Two qubits, and one mode with rotating-wave coupling

With Pauli matrices X, Y, Z and an untruncated oscillator a, in units of a's quantum,
H = 0.5(Z₁ + Z₂) + a†a + [(0.5(X₁ + X₂) − 0.5i(Y₁ + Y₂))a† + h.c.].
Bound the ground energy E from below, by sums of squares and by constraints on the ground state's moments.

Bounds are rounded outwards (lower ones down, upper ones up). Gaps and percentages come from the printed numbers, unless stated otherwise.

H is real and commutes with Z₁Z₂(−1)^(a†a) and the relabelling (2 → 1, 1 → 2). A Ritz state with up to 2 quanta gives E ≤ −1.4494897, which is S ≈ 0.449 below the uncoupled level at −1.000. Dropping the square A†A with A = 0.5(X₁ + X₂) − 0.5i(Y₁ + Y₂) + a leaves −1 − 0.5(X₁X₂ + Y₁Y₂), so E ≥ −2.0000, a gap of 1.2 S.

Any other squares A†A may be dropped too, if what remains acts on the qubits alone. Letting A combine a, a† and qubit operators of the same symmetry gives −1.6470, closing 64% of that gap. Further terms in A, the best pair first, with the runners-up in brackets:
Z₁Z₂a and Z₁Z₂a†: −1.4517, 99.6% closed (in their place, the pair with X₁X₂a would reach about −1.5734 and that with Y₁Y₂a −1.5734).

Rounded, such a certificate is H = R + Σ Qᵢⱼvᵢ†vⱼ, with Q positive semidefinite and given by its lower triangle:
v = (X₁ + X₂, i(Y₁ + Y₂), X₁Z₂ + Z₁X₂, i(Y₁Z₂ + Z₁Y₂), a, a†, Z₁Z₂a, Z₁Z₂a†),
Q = [0.132; −0.102, 0.132; 0.023, −0.052, 0.132; −0.052, 0.023, −0.102, 0.132; 0.224, −0.224, 0.026, −0.026, 0.453; 0.026, 0.026, −0.026, −0.026, 0, 0.047; −0.026, 0.026, −0.224, 0.224, 0.046, 0, 0.453; −0.026, −0.026, 0.026, 0.026, 0, −0.046, 0, 0.047].
Expanding reproduces H's terms with oscillators, here up to adjoints and relabelling:
X₁a: 0.224 + 0.026 + 0.224 + 0.026 = 0.5
iY₁a: 0.224 + 0.026 + 0.224 + 0.026 = 0.5
a†a: 0.453 + 0.047 + 0.453 + 0.047 = 1
X₁Z₂a: 0.026 − 0.026 + 0.026 − 0.026 = 0
iY₁Z₂a: 0.026 − 0.026 + 0.026 − 0.026 = 0
Z₁Z₂a†a: 2·0.046 − 2·0.046 = 0
What remains is R = −1.15 − 0.32(X₁X₂ + Y₁Y₂) − 0.324Z₁Z₂, whose lowest eigenvalue gives E ≥ −1.474. This short version closes 96% of the first gap.

Allowing every A that is linear in the oscillator is the same as minimizing ⟨H⟩ over moments of degree 2 with all ⟨A†A⟩ ≥ 0, and gives −1.4517. An eigenstate also has ⟨[H, O]⟩ = 0, which that optimum violates. Of the most violated cases, these four gain most, with shares from unrounded bounds:
[H, iY₁a] = −0.5 − 0.5Z₁ − 0.5iY₁X₂ − 0.5Y₁Y₂ + X₁a − iY₁a − Z₁a² − Z₁a†a has the mean 0.0069. Imposed alone, it closes under 1% of what is left.
[H, X₁a] = −0.5 − 0.5Z₁ − 0.5X₁X₂ + 0.5iX₁Y₂ − X₁a + iY₁a + Z₁a² − Z₁a†a has the mean 0.0069. Imposed alone, it closes under 1% of what is left.
[H, iY₁Z₂a] = −0.5Z₂ + 0.5iY₁X₂ + 0.5(Y₁Y₂ − Z₁Z₂) + X₁Z₂a − iY₁Z₂a − i(Y₁X₂a² − Y₁X₂a†a) + Y₁Y₂a² + Y₁Y₂a†a − Z₁Z₂a² − Z₁Z₂a†a has the mean 0.0069. Imposed alone, it closes under 1% of what is left.
[H, X₁Z₂a] = −0.5Z₂ + 0.5(X₁X₂ − Z₁Z₂) − 0.5iX₁Y₂ − X₁Z₂a + iY₁Z₂a − X₁X₂a² + X₁X₂a†a + Z₁Z₂a² − Z₁Z₂a†a − i(X₁Y₂a² + X₁Y₂a†a) has the mean 0.0069. Imposed alone, it closes under 1% of what is left.
A ground state has ⟨O†[H, O]⟩ ≥ 0 as well, since O cannot lower its energy. One case limits the fourth moment:
O = a²: ⟨X₁a†²a + X₂a†²a − i(Y₁a†²a + Y₂a†²a) + 2a†²a²⟩ ≤ 0.

In the table O runs over the products whose commutator fits the degree, and ⟨Oᵢ†[H, Oⱼ]⟩ is a positive matrix.
constraints | moments | lower bound | gap/S | time
degree 2: squares | 19 | −1.4517 | 0.0049 | 20 ms
and [H, O] | 19 | −1.4516 | 0.0047 | 20 ms
and O†[H, O] | 19 | −1.4516 | 0.0047 | 50 ms
degree 4: squares alone | 44 | −1.4517 | 0.0049 | 40 ms
and O†[H, O] for O = a² | 44 | −1.45020 | 0.0016 | 30 ms
and [H, O] | 44 | −1.44974 | 5.6e-4 | 40 ms
and O†[H, O] | 44 | −1.4494939* | 9.4e-6 | 0.1 s
*Proved, but the solver was too inaccurate to tell whether these constraints give more.
Squares of degree 4 alone gain nothing, as their quartic terms cannot cancel. The solver's residuals are bounded with the ground state's ‖aᵏψ‖ ≤ 2ᵏ, which follows from taking those powers for O. Maximizing ⟨H⟩ under the last row's constraints gives E ≤ −1.24 with no trial state.

With ⟨H⟩ held below the Ritz bound, the sixth row encloses these moments of the equal mixture of ground states:
moment | first row's optimum (uncertified) | proved
⟨Z₁⟩ | −0.236 | [−0.19, −0.16]
⟨X₁a⟩ | −0.561 | [−0.62, −0.59]
⟨iY₁a⟩ | −0.561 | [−0.62, −0.59]
⟨a²⟩ | within 1e-4 of 0 | [−0.01, 0.01]
⟨a†a⟩ | 1.029 | [1.12, 1.17]